O⁶⁺ in a plasma of screening length 25/4

In atomic units and in the continuum, two electrons around a fixed nucleus have H = Σ (pᵢ²/2 − 8y(rᵢ)) + Σ y(rᵢⱼ), with y = e^(−0.16r)/r and one pair. Bound the lowest energy E.

Final and intermediate bounds are rounded outwards (lower ones down, upper ones up). Gaps come from the printed bounds.

1. Hulthén's potential. The s levels of Hulthén's −8δ/(e^(δr) − 1) are −(8/k − kδ/2)₊²/2, for k = 1, 2, …. The same formula with k > ℓ bounds the others, as lowering the centrifugal 1/r² to δ²/(4 sinh²(δr/2)) keeps it solvable. With δ = 0.16 that potential lies below −8y, so without repulsion E ≥ −2·7.92²/2 ≥ −62.73.
δ = 0.32 fits better: with x = 0.16r, y exceeds δ/(e^(δr) − 1) by 0.16e^(−x)(1/x − 1/sinh x) ≤ 0.16x·e^(−x)/6 < 0.16/16. That costs at most 0.08 a particle, and E ≥ −2·(7.84²/2 + 0.08) ≥ −61.63.

2. Bazley's projection. That potential's ground state is (e^(−7.84r) − e^(−8.16r))/r, at −30.7328, and everything else lies at least 23.9616 higher. In it
⟨e^(0.16r)⟩ = (1/15.52 − 2/15.84 + 1/16.16)/(1/15.68 − 2/16 + 1/16.32) ≤ 1.031,
⟨r·e^(0.16r)⟩ = (1/15.52² − 2/15.84² + 1/16.16²)/(1/15.68 − 2/16 + 1/16.32) ≤ 0.1953.
As 1/y(r₁₂) ≤ (r₁ + r₂)e^(0.16(r₁ + r₂)), Cauchy–Schwarz makes y(r₁₂) at least 1/(2·1.031·0.1953) ≥ 2.483 times the projector on two such orbitals. With n particles in the orbital, the extra energy is at least 2.483 (n = 2), 23.9616 (n = 1) or 2·23.9616 (n = 0). So E ≥ −61.63 + 2.483 ≥ −59.15.

3. Trial states. In e^(−8r), ⟨y(r)⟩ = 4·8³/16.16² ≥ 7.84236. The distance u = r₁₂ has the density (256u² + 4096u³ + 65536u⁴/3)e^(−16u), so ⟨y(r₁₂)⟩ = 8³/(2·16.16²) + 2·8⁴/16.16³ + 4·8⁵/16.16⁴ ≤ 4.8435. Hence E ≤ 2·(8²/2 − 8·7.84236) + 4.8435 ≤ −56.63.
In e^(−7.7r), ⟨y(r)⟩ = 4·7.7³/15.56² ≥ 7.54245 and ⟨y(r₁₂)⟩ = 7.7³/(2·15.56²) + 2·7.7⁴/15.56³ + 4·7.7⁵/15.56⁴ ≤ 4.6561. Hence E ≤ 2·(7.7²/2 − 8·7.54245) + 4.6561 ≤ −56.73.

Result: −59.15 ≤ E ≤ −56.73. Relative to the trial state's total binding, 56.73, the gaps are 10.6% (δ = 0.16), 8.6% (δ = 0.32) and 4.3% (Bazley). With one particle fewer the energy is at least −(30.7328 + 0.08) ≥ −30.82, so the last one is bound by at least 25.91.

Second case. Two electrons around a fixed nucleus have H = Σ (pᵢ²/2 − 8y(rᵢ)) + Σ y(rᵢⱼ), with y = e^(−0.4r)/r and one pair.

1. Hulthén's potential. With δ = 0.4 that potential lies below −8y, so without repulsion E ≥ −2·7.8²/2 = −60.84.
δ = 0.8 fits better: with x = 0.4r, y exceeds δ/(e^(δr) − 1) by 0.4e^(−x)(1/x − 1/sinh x) ≤ 0.4x·e^(−x)/6 < 0.4/16. That costs at most 0.2 a particle, and E ≥ −2·(7.6²/2 + 0.2) = −58.16.

2. Bazley's projection. That potential's ground state is (e^(−7.6r) − e^(−8.4r))/r, at −28.88, and everything else lies at least 23.76 higher. In it
⟨e^(0.4r)⟩ = (1/14.8 − 2/15.6 + 1/16.4)/(1/15.2 − 2/16 + 1/16.8) ≤ 1.080,
⟨r·e^(0.4r)⟩ = (1/14.8² − 2/15.6² + 1/16.4²)/(1/15.2 − 2/16 + 1/16.8) ≤ 0.2079.
As 1/y(r₁₂) ≤ (r₁ + r₂)e^(0.4(r₁ + r₂)), Cauchy–Schwarz makes y(r₁₂) at least 1/(2·1.080·0.2079) ≥ 2.226 times the projector on two such orbitals. With n particles in the orbital, the extra energy is at least 2.226 (n = 2), 23.76 (n = 1) or 2·23.76 (n = 0). So E ≥ −58.16 + 2.226 ≥ −55.94.

3. Trial states. In e^(−8r), ⟨y(r)⟩ = 4·8³/16.4² ≥ 7.61451. The distance u = r₁₂ has the density (256u² + 4096u³ + 65536u⁴/3)e^(−16u), so ⟨y(r₁₂)⟩ = 8³/(2·16.4²) + 2·8⁴/16.4³ + 4·8⁵/16.4⁴ ≤ 4.6210. Hence E ≤ 2·(8²/2 − 8·7.61451) + 4.6210 ≤ −53.21.
In e^(−7.7r), ⟨y(r)⟩ = 4·7.7³/15.8² ≥ 7.31506 and ⟨y(r₁₂)⟩ = 7.7³/(2·15.8²) + 2·7.7⁴/15.8³ + 4·7.7⁵/15.8⁴ ≤ 4.4342. Hence E ≤ 2·(7.7²/2 − 8·7.31506) + 4.4342 ≤ −53.31.

Result: −55.94 ≤ E ≤ −53.31. Relative to the trial state's total binding, 53.31, the gaps are 14.1% (δ = 0.4), 9.1% (δ = 0.8) and 4.9% (Bazley). With one particle fewer the energy is at least −(28.88 + 0.2) = −29.08, so the last one is bound by at least 24.23.

Third case. Two electrons around a fixed nucleus have H = Σ (pᵢ²/2 − 8y(rᵢ)) + Σ y(rᵢⱼ), with y = e^(−0.8r)/r and one pair.

1. Hulthén's potential. With δ = 0.8 that potential lies below −8y, so without repulsion E ≥ −2·7.6²/2 = −57.76.
δ = 1.6 fits better: with x = 0.8r, y exceeds δ/(e^(δr) − 1) by 0.8e^(−x)(1/x − 1/sinh x) ≤ 0.8x·e^(−x)/6 < 0.8/16. That costs at most 0.4 a particle, and E ≥ −2·(7.2²/2 + 0.4) = −52.64.

2. Bazley's projection. That potential's ground state is (e^(−7.2r) − e^(−8.8r))/r, at −25.92, and everything else lies at least 23.04 higher. In it
⟨e^(0.8r)⟩ = (1/13.6 − 2/15.2 + 1/16.8)/(1/14.4 − 2/16 + 1/17.6) ≤ 1.168,
⟨r·e^(0.8r)⟩ = (1/13.6² − 2/15.2² + 1/16.8²)/(1/14.4 − 2/16 + 1/17.6) ≤ 0.2322.
As 1/y(r₁₂) ≤ (r₁ + r₂)e^(0.8(r₁ + r₂)), Cauchy–Schwarz makes y(r₁₂) at least 1/(2·1.168·0.2322) ≥ 1.843 times the projector on two such orbitals. With n particles in the orbital, the extra energy is at least 1.843 (n = 2), 23.04 (n = 1) or 2·23.04 (n = 0). So E ≥ −52.64 + 1.843 ≥ −50.80.

3. Trial states. In e^(−8r), ⟨y(r)⟩ = 4·8³/16.8² ≥ 7.25623. The distance u = r₁₂ has the density (256u² + 4096u³ + 65536u⁴/3)e^(−16u), so ⟨y(r₁₂)⟩ = 8³/(2·16.8²) + 2·8⁴/16.8³ + 4·8⁵/16.8⁴ ≤ 4.2802. Hence E ≤ 2·(8²/2 − 8·7.25623) + 4.2802 ≤ −47.81.
In e^(−7.6r), ⟨y(r)⟩ = 4·7.6³/16² = 6.859 and ⟨y(r₁₂)⟩ = 7.6³/(2·16²) + 2·7.6⁴/16³ + 4·7.6⁵/16⁴ ≤ 4.0340. Hence E ≤ 2·(7.6²/2 − 8·6.859) + 4.0340 = −47.95.

Result: −50.80 ≤ E ≤ −47.95. Relative to the trial state's total binding, 47.95, the gaps are 20.5% (δ = 0.8), 9.8% (δ = 1.6) and 5.9% (Bazley). With one particle fewer the energy is at least −(25.92 + 0.4) = −26.32, so the last one is bound by at least 21.63.